Quantum bond vibrations in a C₁₈H₁₄⁺ skeleton with two six-membered rings and one eight-membered ring

In a Su–Schrieffer–Heeger model without Coulomb terms, 17 π electrons in all, each of spin ½, move on 18 carbon atoms, bonded along 1–2–3–4–5–6–7–8–1, 3–18–17–16–15–4, 5–9–10–11–12–13–14–9. The one-electron matrix h has −t on each of the 20 bonds, and each t is the coordinate of its own untruncated oscillator, with the potential (t − 1)²/κ and the quantum ω. In units of an unstrained bond's hopping, κ = 0.5 and ω = 0.1. Enclose the ground energy E, counted from the free oscillators' zero-point energy.

Bounds are rounded outwards (lower ones down, upper ones up), and both terms of a bond's energy are rounded so as to lower it. The tables' gaps come from the printed numbers.

At t = 1, det(x + h) = (x − 1)²(x + 1)²(x¹⁴ − 18x¹² + 127x¹⁰ − 447x⁸ + 821x⁶ − 737x⁴ + 250x² − 4). The occupied Hückel levels are −2.392, −2.067, −1.751, −1.584, −1.282, −1.000, −1.000, −0.877, −0.130, the last singly, which give −24.036. A Lewis structure that doubles 1–2, 3–18, 4–15, 5–6, 7–8, 9–14, 10–11, 12–13, at t = 1.5, gives E ≤ −8·2.5 = −20.

At any geometry the electrons' energy is at least −tr|X| − μ, with X = h − μ, and tr|X| ≤ tr(A + XA⁻¹X)/2 for every matrix A > 0. That is quadratic in the t's, so H lies above a set of softened harmonic oscillators. For μ = 0 and a diagonal A, each atom adds −A/2. A bond gains −ct², with c the mean of 1/A on its two atoms, and its ground energy is −c/(1 − κc) + (ω/2)(√(1 − κc) − 1).
A = 2, as in McClelland's bound, gives E ≥ −18·1 − 20(0.6667 + 0.0067) = −31.468. Better, take A = 1.9 on the 14 atoms with two bonds and 2.3 on the four atoms with three bonds:
eleven bonds of type 2–2: c = 10/19, 1 − κc = 14/19, energy −0.7143 − 0.0071
six bonds of type 2–3: c = 210/437, 1 − κc = 332/437, energy −0.6326 − 0.0065
three bonds of type 3–3: c = 10/23, 1 − κc = 18/23, energy −0.5556 − 0.0058
So E ≥ −(14·1.9 + 4·2.3)/2 − 11·0.7214 − 6·0.6391 − 3·0.5614 = −31.3542.

From above, relaxing the bonds to t = 1 + κp, with p the bond order, moves the levels to −3.05, −2.71, −2.31, −2.06, −1.65, −1.34, −1.32, −1.16, −0.24, at an elastic cost of 3.698. From the unrounded levels, that determinant gives E ≤ −27.726, and mixing in states with one phonon and one electron–hole pair gives E ≤ −27.778 (50 ms). The tables give upper minus lower bound relative to the upper bound's gain over Hückel, here 3.742. The choice A = |X|, with μ at the Fermi level, makes the inequality exact at one geometry, but here μ lies on the half-filled level, so |X| is singular. The first two rows are worked above, and the last bound is a separate certificate with a full matrix A.
A | E ≥ | gap
a number | −31.468 | 99%
by number of bonds | −31.3542 | 96%
optimized (20 ms) | −28.102 | 8.7%

The optimized A leaves frequencies of 0.40 to 0.88 times ω. Against the determinant it loses 0.376, 30% of that in the potential's minimum and 70% in zero-point energy, while the phonon admixture gains 0.052. Uncertified:
bonds | relaxed t | mean t in the lower bound
1–2 | 1.37 | 1.36
1–8 | 1.26 | 1.27
2–3 | 1.22 | 1.22
3–4 | 1.26 | 1.25
3–18 | 1.31 | 1.30
4–5 | 1.20 | 1.20
4–15 | 1.32 | 1.31
5–6 | 1.33 | 1.31
5–9 | 1.21 | 1.21
6–7 | 1.28 | 1.29
7–8 | 1.34 | 1.33
9–10, 9–14 | 1.30 | 1.30
10–11, 13–14 | 1.34 | 1.34
11–12, 12–13 | 1.33 | 1.32
15–16 | 1.33 | 1.33
16–17 | 1.32 | 1.32
17–18 | 1.33 | 1.34

one change | range of relaxed t | E ≥, optimized A | E ≤ | gap
ω = 0.03 | as above | −27.904 | −27.742 | 4.4%
ω = 0.3 | as above | −28.570 | −27.867 | 18%
ω = 0.5 | as above | −28.988 | −27.942 | 27%
ω = 1 | as above | −29.935 | −28.087 | 46%
κ = 0.1 | 1.04 to 1.07 | −24.893 | −24.785 | 14%
κ = 0.2 | 1.08 to 1.14 | −25.705 | −25.534 | 11%
κ = 0.3 | 1.12 to 1.22 | −26.508 | −26.283 | 10%
κ = 1.2 | 1.45 to 1.92 | −33.665 | −33.012 | 7.3%
κ = 1.5 | 1.56 to 2.17 | −36.067 | −35.258 | 7.2%